Free energy of the spin-½ compass–Heisenberg model on the simple cubic lattice at T = 12

The infinite simple cubic lattice has a site at each integer (x,y,z). Sites that differ by (1,0,0) share a bond of type 1, that differ by (0,1,0) share a bond of type 2, and those that differ by (0,0,1) share a bond of type 3. Each site has Pauli matrices X, Y, Z, and H is the sum of −5 XᵢXⱼ − YᵢYⱼ − ZᵢZⱼ over bonds of type 1, −XᵢXⱼ − 5 YᵢYⱼ − ZᵢZⱼ over bonds of type 2 and −XᵢXⱼ − YᵢYⱼ − 5 ZᵢZⱼ over bonds of type 3. Bound f = −T ln tr e^(−H/T) per site.

Bounds are rounded outwards (lower ones down, upper ones up). Gaps and their scale Δ come from the printed numbers, and Δ is rounded up.

Cover the lattice with copies of a tile of N sites. The product of their Gibbs states gives Nf ≤ −T ln tr e^(−H_tile/T) + ⟨cut bonds⟩ (Gibbs–Bogoliubov). For a lower bound, put bonds related by H's symmetries in one class, and divide each coupling in the tile by the share of its class that the tiles keep. H is then the mean of that tiling's symmetric images, and as f is concave in H, Nf is at least the scaled tile's free energy.

The tile 1 = (0,0,0), 2 = (0,0,1), repeated by (1,0,0), (0,1,0) and (0,0,2), has these levels, with Sᶻ = ΣZᵢ/2.
Sᶻ = 0: on ↑↓, ↓↑, [5, −2; −2, 5] gives 3, 7
Sᶻ = ±1: −5
The trace is 2e^(5/12) + e^(−1/4) + e^(−7/12) ≈ 4.3706, and the cut bonds average zero, so f ≤ −8.8494. Scaling 1–2 by 6 makes the trace 2e^(5/2) + e^(−3/2) + e^(−7/2) ≈ 24.6183, so f ≥ −19.2210.

The tile 1 = (0,0,−1), 2 = (0,0,0), 3 = (0,0,1), repeated by (1,0,0), (0,1,0) and (0,0,3), has these levels.
Sᶻ = ±1/2: on ↑↑↓, ↑↓↑, ↓↑↑, [0, −2, 0; −2, 10, −2; 0, −2, 0] gives 5 − √33, 0, 5 + √33
Sᶻ = ±3/2: −10
The trace is 2e^(5/6) + 2e^(0.06205) + 2 + 2e^(−0.89538) ≈ 9.5469, so f ≤ −9.0248. Scaling 1–2, 2–3 by 9/2 makes the trace 2e^(15/4) + 2e^(0.2792) + 2 + 2e^(−4.029) ≈ 89.722, so f ≥ −17.9869.

The tile 1 = (0,−1,−1), 2 = (0,0,−1), 3 = (0,−1,0), 4 = (0,0,0), repeated by (1,0,0), (0,2,0) and (0,0,2), has these levels.
even number of ↓: 2 − 2√73, −2 − 2√33, −12, −8, 8, −2 + 2√33, 12, 2 + 2√73
odd number of ↓: −12, −8, −4, 0 (×2), 4, 8, 12
The trace is e^(1.26) + e^(1.12) + 2e^(1) + 2e^(2/3) + e^(1/3) + … ≈ 22.4575, so f ≤ −9.3348. Scaling 1–2, 1–3, 2–4, 3–4 by 3 makes the trace e^(3.772) + e^(3.37) + 2e^(3) + 2e^(2) + e^(1) + … ≈ 133.12, so f ≥ −14.6738.

These are the bounds from the most compact tiles found, with times that leave out that search.
N | bonds kept | f ≥ | f ≤ | time
2 | 1 of 6 | −19.2210 | −8.8494 | 0.01 s
3 | 2 of 9 | −17.9869 | −9.0248 | 0.01 s
4 | 4 of 12 | −14.6738 | −9.3348 | 0.01 s
6 | 7 of 18 | −14.1403 | −9.4968 | 0.01 s
7 | 9 of 21 | −13.4801 | −9.5893 | 0.03 s
8 | 12 of 24 | −12.9641 | −9.7848 | 0.03 s

Now order the sites by z, then y, then x. Give each a shield, a few earlier sites, and let h be its bonds to earlier sites. By strong subadditivity, f is at least the mean over sites of ⟨h⟩ − T[S(site and shield) − S(shield)]. Each term alone is at least −T ln λmax(R), where R is e^(−h/T) traced over the site.
(0,0,0) has the earlier neighbours (−1,0,0), (0,−1,0), (0,0,−1), and R has eigenvalues 2.414 (×4), 2.737 (×4). Its shield then grows by (1,−1,0), (0,1,−1), (1,0,−1).
So −12 ln(2.737) gives f ≥ −12.09. The Markov entropy decomposition instead minimizes that mean over density matrices that agree wherever their images under H's symmetries overlap, with shields grown to k sites. Its gap to the best tiling's f ≤ −9.7848 is given relative to Δ = 3.00, the most that the best lower bound lets f lie below −T ln 2.
k | unknown averages | f ≥ | gap/Δ | time
3 | 8 | −11.7417 | 65% | 0.06 s
4 | 82 | −11.4607 | 56% | 0.4 s
5 | 393 | −11.3739 | 53% | 4 s
6 | 1387 | −11.3136 | 51% | 99 s

These are some uncertified averages in the density matrices that attain those bounds, with a dash where none of them holds the sites.
average | k = 3 | k = 4 | k = 6
⟨XX⟩ on (0,0,0), (1,0,0) | 0.347 | 0.348 | 0.331
⟨YY⟩ on (0,0,0), (1,0,0) | 0.156 | 0.102 | 0.078
⟨XX⟩ on (0,0,0), (1,−1,0) | 0.322 | 0.151 | 0.083
⟨XX⟩ on (−1,0,0), (1,−1,0) | – | 0.338 | 0.156
⟨XX⟩ on (0,−1,0), (0,0,−1) | 0.110 | 0.066 | 0.042
⟨XX⟩ on (0,0,−1), (1,−1,0) | – | 0.133 | 0.073

With translations as the only lattice symmetry, k = 4 gives −11.6455. For comparison, the high-temperature series −T ln 2 − (81/2)T⁻¹ + 15T⁻² + (5643/4)T⁻³ is no bound. It is set beside the bounds on f here.
T | k = 4 ≥ | tiles ≤ | series
48 | −34.109 | −33.686 | −34.096
24 | −18.290 | −17.441 | −18.195
12 | −11.461 | −9.784 | −10.772
6 | −9.332 | −6.482 | −3.961
3 | −8.948 | −5.164 | 38.337